Temple and Schur bounds for Fe₄ as a cubane

All 4 sites are Fe³⁺ (s = 5/2). H = Σ J Sᵢ·Sⱼ over 6 bonds (model values, cm⁻¹):
J = 24 on 2–4
J = 22 on 3–4
J = 20 on 1–2, 1–3, 1–4
J = 15 on 2–3
Bound E(S), the lowest energy of total spin S, and find the ground state's spin.

Bounds are rounded outwards (lower ones down, upper ones up), and the squared elements w and the terms of Schur's sum are rounded up. Errors and differences come from the printed numbers.

With S(…) summing spins, H is H₀ = 15 S₂·S₃ + 22 S(2,3)·S₄ + 20 S₁·S(2,3,4) plus V = 2 S₂·S₄. If S(2,3) and S(2,3,4) have spins a and b, H₀ has Kambe's levels ε = −3.5 a(a+1) + b(b+1) + 10 S(S+1) − 315. Also 2 S₂·S₄ ≥ −2×(5/2)×(5/2 + 1) = −17.5.

By Weyl, a sector's nth level is at least its nth ε − 17.5; ρ is this bound for n = 2. Its first Kambe state has ⟨H⟩ = η ≥ E, where each bond of V adds J × projection factors × the dot product of the groups it joins. V's squared elements w to other states follow from 6j symbols, and only nonzero ones are listed. Temple gives E ≥ η − Σw/(ρ − η) if η < ρ. The Schur complement gives E ≥ L if L < ρ and Σ w/(ε − 17.5 − L) ≤ η − L.

S = 0, 6 multiplets: (a, b) = (5, 5/2) at ε = −411.25, (4, 5/2) at −376.25, (3, 5/2) at −348.25, (2, 5/2) at −327.25, …
  η = −411.25 + 2×(1/2)×(−15) = −426.25, and ρ = −393.75.
  To (4, 5/2) at −376.25: w = 2²×275/144 < 7.639
  Temple: E ≥ −426.25 − 7.639/32.5 ≥ −426.486.
  Schur: L = −426.484 works, as 7.639/32.734 ≤ 0.2334 ≤ 0.234.

S = 1, 15 multiplets: (a, b) = (5, 5/2) at ε = −391.25, (5, 7/2) at −384.25, (4, 3/2) at −361.25, (4, 5/2) at −356.25, …
  η = −391.25 + 2×(1/2)×(−15) = −406.25, and ρ = −401.75.
  To (4, 5/2) at −356.25: w = 2²×275/144 < 7.639
  Temple: E ≥ −406.25 − 7.639/4.5 ≥ −407.948.
  Schur: L = −406.484 works, as 7.639/32.734 ≤ 0.2334 ≤ 0.234.

Diagonalization certifies −426.441751 ≤ E(0) ≤ −426.441750. Errors from that upper end, relative to η − E ≈ −426.25 + 426.44175 = 0.19175, with Schur and Ritz keeping the lowest Kambe states exactly:
  Weyl: ≥ −428.75 (1204%)
  Temple: ≥ −426.486 (23%)
  1 state: ≥ −426.484 (22%), ≤ −426.25 (100%)
  2 states: ≥ −426.44206 (0.16%), ≤ −426.4400 (0.91%)
  3 states: ≥ −426.441753 (<0.01%), ≤ −426.441739 (<0.01%)
Second-order perturbation theory, −426.25 − 7.639/35 ≈ −426.468, is too low by 14% of η − E.

For other spins Weyl gives E(2) ≥ −368.75 from (5, 5/2), E(3) ≥ −308.75 from (5, 5/2), E(4) ≥ −228.75 from (5, 5/2), and no less for the rest. So S = 0 is lowest, by between −406.484 + 426.44175 = 19.95775 and −406.25 + 426.441751 = 20.191751 cm⁻¹.